The equation of state of the Hubbard model on a branched chain with four sites per cell

Spin-½ electrons move on an infinite one-dimensional lattice with sites A, B, C and D in each cell. Each cell's bonds, with the far end's cell offset in brackets, are of two types:
  α: A–B, B–C
  β: B–D, B–D(1)
Coordination numbers are 1 for A and C, 4 for B, and 2 for D.

  H = −Σ_bonds t T_ij + Σ_sites U d_i,

with T_ij = Σ_σ (c†_iσ c_jσ + h.c.), n_i = n_i↑ + n_i↓ and d_i = n_i↑ n_i↓. Here t = 1 and U = 3. Let e(n) be the ground-state energy per site at n electrons per site. What do bounds on it prove about the chemical potential, the charge gap at n = 3/4 and phase separation?

Bounds are rounded outwards (lower ones down, upper ones up), and the lines' intercepts down. Percentages come from the printed numbers.

Lower bounds come from Anderson's argument. In a symmetry-averaged state equivalent terms have equal means, so one cell of H − μ Σ n_i has the same mean as any cluster operator h with the same total coefficient for each type of term. That mean is at least the lowest level of h over all particle numbers. The equivalent sites are A ~ C. The coefficients are optimized on the sites A0 B0 C0 D0, and then on A0 B0 A1 B1 C1 D1 B2 D2, there with T_ij and S_i·S_j allowed on further pairs (S_i the spin at i), in 23 s a point. Sites are named by position, so B1 is site B of cell 1. Upper bounds are from matrix-product states of bond dimension up to 56. The gap between the two is given relative to the energy that the upper bound gains over uncorrelated sites, filled at random so as to minimize just the on-site terms.

At n = 3/4, with sites numbered from 1 as listed, the coefficients on four sites, at μ = 0.18, round to
  h = −2(T_12 + T_23)/2 − 2 T_24 + 6(d_1 + d_3)/2 + 3 d_2 + 3 d_4 − 0.36(n_1 + n_3)/2 − 0.18 n_2 − 0.18 n_4.
With 0, 1, 2, … electrons the lowest levels are about 0.00, −2.63, −4.418, −4.420, −4.07, −1.78, 0.86, 5.29, 10.56. The proved minimum gives e ≥ [−4.4202 + 0.18 × 3]/4 ≥ −0.9701.

The table's other lower bounds, including all those on 8 sites, come from separate certificates that are not shown. Unless stated otherwise, what follows uses the better lower bound in each row. Each certificate holds at every density, as a line of slope μ below e(n).
n | lower bound, 4 sites | lower bound, 8 sites | upper bound | uncorrelated sites | gap | the better bound's line
1/8 | −0.3063 | −0.3012 | −0.2927 | 0 | 2.9% | −0.0259 − 2.203n
1/4 | −0.6124 | −0.5530 | −0.5316 | 0 | 4.0% | −0.1468 − 1.625n
1/2 | −1.0146 | −0.8189 | −0.8075 | 0 | 1.4% | −0.7514 − 0.135n
5/8 | −0.9923 | −0.7947 | −0.7747 | 0 | 2.6% | −0.9491 + 0.247n
3/4 | −0.9701 | −0.7601 | −0.7382 | 0 | 3.0% | −1.0039 + 0.325n
1 | −0.8376 | −0.5957 | −0.5846 | 0 | 1.9% | −2.0957 + 1.5n
5/4 | −0.2201 | −0.0102 | 0.0118 | 0.7500 | 3.0% | −3.354 + 2.675n
Exactly, e(0) = 0 and e(2) = 3.

Since e is convex, its slopes on either side of n lie between those of any chords to a lower and a higher density. The best chords give:
  n = 1/8: μ ≥ (−0.3012 − 0)/0.125 ≥ −2.41 and μ ≤ (−0.5316 + 0.3012)/0.125 ≤ −1.84
  n = 1/4: μ ≥ (−0.5530 + 0.2927)/0.125 ≥ −2.09 and μ ≤ (−0.8075 + 0.5530)/0.25 ≤ −1.01
  n = 1/2: μ ≥ (−0.8189 + 0.5316)/0.25 ≥ −1.15 and μ ≤ (−0.7382 + 0.8189)/0.25 ≤ 0.33
  n = 5/8: μ ≥ (−0.7947 + 0.8075)/0.125 ≥ 0.10 and μ ≤ (−0.7382 + 0.7947)/0.125 ≤ 0.46
  n = 3/4: μ ≥ (−0.7601 + 0.8075)/0.25 ≥ 0.18 and μ ≤ (−0.5846 + 0.7601)/0.25 ≤ 0.71
  n = 1: μ ≥ (−0.5957 + 0.7382)/0.25 ≥ 0.57 and μ ≤ (0.0118 + 0.5957)/0.25 ≤ 2.43
  n = 5/4: μ ≥ (−0.0102 + 0.5846)/0.25 ≥ 2.29 and μ ≤ (3 + 0.0102)/0.75 ≤ 4.02
The charge gap at n = 3/4, the jump of the slope, is at most 0.71 − 0.18 = 0.53. Chords cannot show that it is positive.

If two densities coexist, e is linear between them. That rules out these pairs, and any that enclose them:
  0 and 1/4: mixed with weights 1/2 and 1/2, they have energy at least −0.2765, but e(1/8) ≤ −0.2927;
  1/8 and 1/2: mixed with weights 2/3 and 1/3, they have energy at least −0.4738, but e(1/4) ≤ −0.5316;
  1/4 and 5/8: mixed with weights 1/3 and 2/3, they have energy at least −0.7142, but e(1/2) ≤ −0.8075;
  5/8 and 1: mixed with weights 2/3 and 1/3, they have energy at least −0.7284, but e(3/4) ≤ −0.7382;
  3/4 and 5/4: mixed with weights 1/2 and 1/2, they have energy at least −0.3852, but e(1) ≤ −0.5846;
  1 and 2: mixed with weights 3/4 and 1/4, they have energy at least 0.3032, but e(5/4) ≤ 0.0118.

At a given μ the density minimizes e − μn. A line a + sn and a trial value Φ of e − μn then require a + (s − μ)n ≤ Φ.
  At μ = −1 the state with n = 1/2 reaches −0.3075, so n ≥ (−0.3075 + 0.1468)/(−1.625 + 1) ≥ 0.25 and n ≤ (−0.3075 + 0.7514)/(−0.135 + 1) ≤ 0.52.
  At μ = −0.5 the state with n = 1/2 reaches −0.5575, so n ≥ (−0.5575 + 0.1468)/(−1.625 + 0.5) ≥ 0.36 and n ≤ (−0.5575 + 0.9491)/(0.247 + 0.5) ≤ 0.53.
  At μ = 0.5 the state with n = 3/4 reaches −1.1132, so n ≥ (−1.1132 + 0.9491)/(0.247 − 0.5) ≥ 0.64 and n ≤ (−1.1132 + 2.0957)/(1.5 − 0.5) ≤ 0.99.
  At μ = 1.5 the state with n = 1 reaches −2.0846, so n ≥ (−2.0846 + 1.0039)/(0.325 − 1.5) ≥ 0.91 and n ≤ (−2.0846 + 3.3540)/(2.675 − 1.5) ≤ 1.09.